CH₃ torsion in 5-methylcyclopenta-1,3-diene: the A–E splitting

The CH₃ group of 5-methylcyclopenta-1,3-diene (SMILES CC1C=CC=C1) turns about its C–C bond. In cm⁻¹, on 2π-periodic functions,

H = −5.47 d²/dφ² + V, V = 1436(1 − cos 3φ)/2 + 21(1 − cos 6φ)/2.

V was fitted to MP2/def2-TZVP energies along a relaxed scan, and F = 5.47 comes from the reduced moment of inertia; the rounded numbers define H.

H mixes the waves exp(imφ) only within a class of m modulo 3. Let E_A and E_E be the lowest levels for m ≡ 0 and m ≡ 1, and bound δ = E_E − E_A. All claims are about this model, not about experiment.

Bounds, including derived ones, are rounded outwards (lower ones down, upper ones up). Widths, ratios and the difference of two Ritz values come from the printed numbers.

With c = cos 3φ, V = 739 − 718c − 21c² ≥ 0. The positive function exp(bc) has local energy Hψ/ψ = V + 49.23(bc − b²(1 − c²)). At b = 2.64 that is 395.8866 − 588.0328c + 322.1134c², least at c = 0.913, so by Barta's inequality both levels are at least 127.51.

In plane waves the diagonal is 5.47m² + 728.5, and m is coupled to m ± 3 by −359 and to m ± 6 by −5.25. For E_E keep the 7 waves m = −8, −5, −2, 1, 4, 7, 10, whose diagonal entries are 1078.58, 865.25, 750.38, 733.97, 816.02, 996.53, 1275.5. The lowest eigenvector of this block is about (0.131, 0.337, 0.544, 0.587, 0.425, 0.209, 0.068), and gives E_E ≤ 135.99.

Since V ≥ 0 and E_E ≤ 136, on the omitted waves H − E_E is at least the diagonal matrix 5.47m² − 136, which is 525.87 at m = −11, 788.43 at m = 13, 936.12 at m = −14 and 1264.32 at m = 16, and larger beyond. Eliminating them (a Schur complement) therefore takes at most Σₘ H_am H_mb/(5.47m² − 136) from the block, as a matrix in a and b. The corners lose 359²/525.87 + 5.25²/936.12 = 245.11 at m = −8 and 359²/788.43 + 5.25²/1264.32 = 163.49 at m = 10; the off-diagonal entries beside them lose 3.58 and 2.39, and the diagonal loses 0.0524 at m = −5 and 0.0350 at m = 7. With 128.50 subtracted from its diagonal, the lowered block has the positive pivots 705.0, 550.2, 384.1, 263.4, 184.5, 140.8, 1.3. So E_E ≥ 128.50.

Keeping more waves of least |m| in each class gives (fewer than 3 do not bound δ, and are left out):

waves | E_A | E_E | δ | width/final δ | time
3 | ≤ 242.4 | ≤ 246.9 | no bound | – | 2 ms
5 | [60, 153] | [−41, 155] | [−194, 95] | 2.8×10⁸ | 20 ms
7 | [130.33, 135.35] | [128.50, 135.99] | [−7, 6] | 1.3×10⁷ | 30 ms
9 | [133.03, 133.28] | [132.96, 133.35] | [−0.32, 0.32] | 630000 | 40 ms
11 | [133.1301, 133.1377] | [133.127, 133.142] | [−0.011, 0.012] | 23000 | 60 ms
13 | [133.13236, 133.13253] | [133.13232, 133.13265] | [−0.00021, 0.00029] | 490 | 90 ms
15 | [133.1324059, 133.1324081] | [133.1324063, 133.1324113] | [−1.8×10⁻⁶, 5.4×10⁻⁶] | 7.1 | 100 ms
17 | [133.132406306, 133.132406327] | [133.132407317, 133.132407370] | [0.990×10⁻⁶, 1.064×10⁻⁶] | 0.073 | 200 ms
19 | [133.13240630976, 133.13240630991] | [133.13240732634, 133.13240732674] | [1.01643×10⁻⁶, 1.01698×10⁻⁶] | 0.00054 | 200 ms
21 | [133.132406309783, 133.132406309785] | [133.132407326400, 133.132407326403] | [1.016615×10⁻⁶, 1.016620×10⁻⁶] | 4.9×10⁻⁶ | 200 ms

With 3 waves the omitted floor, 196.92 at |m| = 6, is not above the rounded upper bound 242.4, so E_A has no Schur bound. Barta's bound misses E_A by 5.6, or 5500000 times δ, and the Schur bound overtakes it with 7 waves. The two levels' brackets separate with 17 waves. The difference of two Ritz values is no bound: with 15 waves it is 3.2×10⁻⁶. For 5-methylcyclopenta-1,3-diene the splitting is 30.477 to 30.478 kHz, 1.86×10⁻⁷ of the free rotor's value 5.47 cm⁻¹.

Changing one thing at a time:

change | waves | E_A | δ | lower end/1.016615×10⁻⁶
CD₃ (F = 2.84) | 27 | [96.670, 96.671] | [1.855×10⁻¹⁰, 1.856×10⁻¹⁰] | 0.000182
CT₃ (F = 1.96) | 31 | [80.576, 80.577] | [3.567×10⁻¹³, 3.568×10⁻¹³] | 3.51×10⁻⁷
cos 6φ term dropped | 21 | [129.78, 129.79] | [1.17577×10⁻⁶, 1.17578×10⁻⁶] | 1.16
coefficient 1436 lowered to 1200 | 19 | [121.97, 121.98] | [5.609×10⁻⁶, 5.610×10⁻⁶] | 5.52
coefficient 1436 raised to 1700 | 23 | [144.61, 144.62] | [1.741×10⁻⁷, 1.742×10⁻⁷] | 0.171

Without the term in cos 6φ H is Mathieu's operator with q = 1436/49.23 ≈ 29.1692. The deep-well formula 295.38·√(2/π)·q^(3/4)·exp(−4√q) gives 1.227×10⁻⁶, which is 1.04 times the certified 1.17577×10⁻⁶.

Gaps and ratios use the printed bounds unless stated. Intermediate decimals and uncertified values are each rounded from full precision. The final splitting is the row with 21 waves.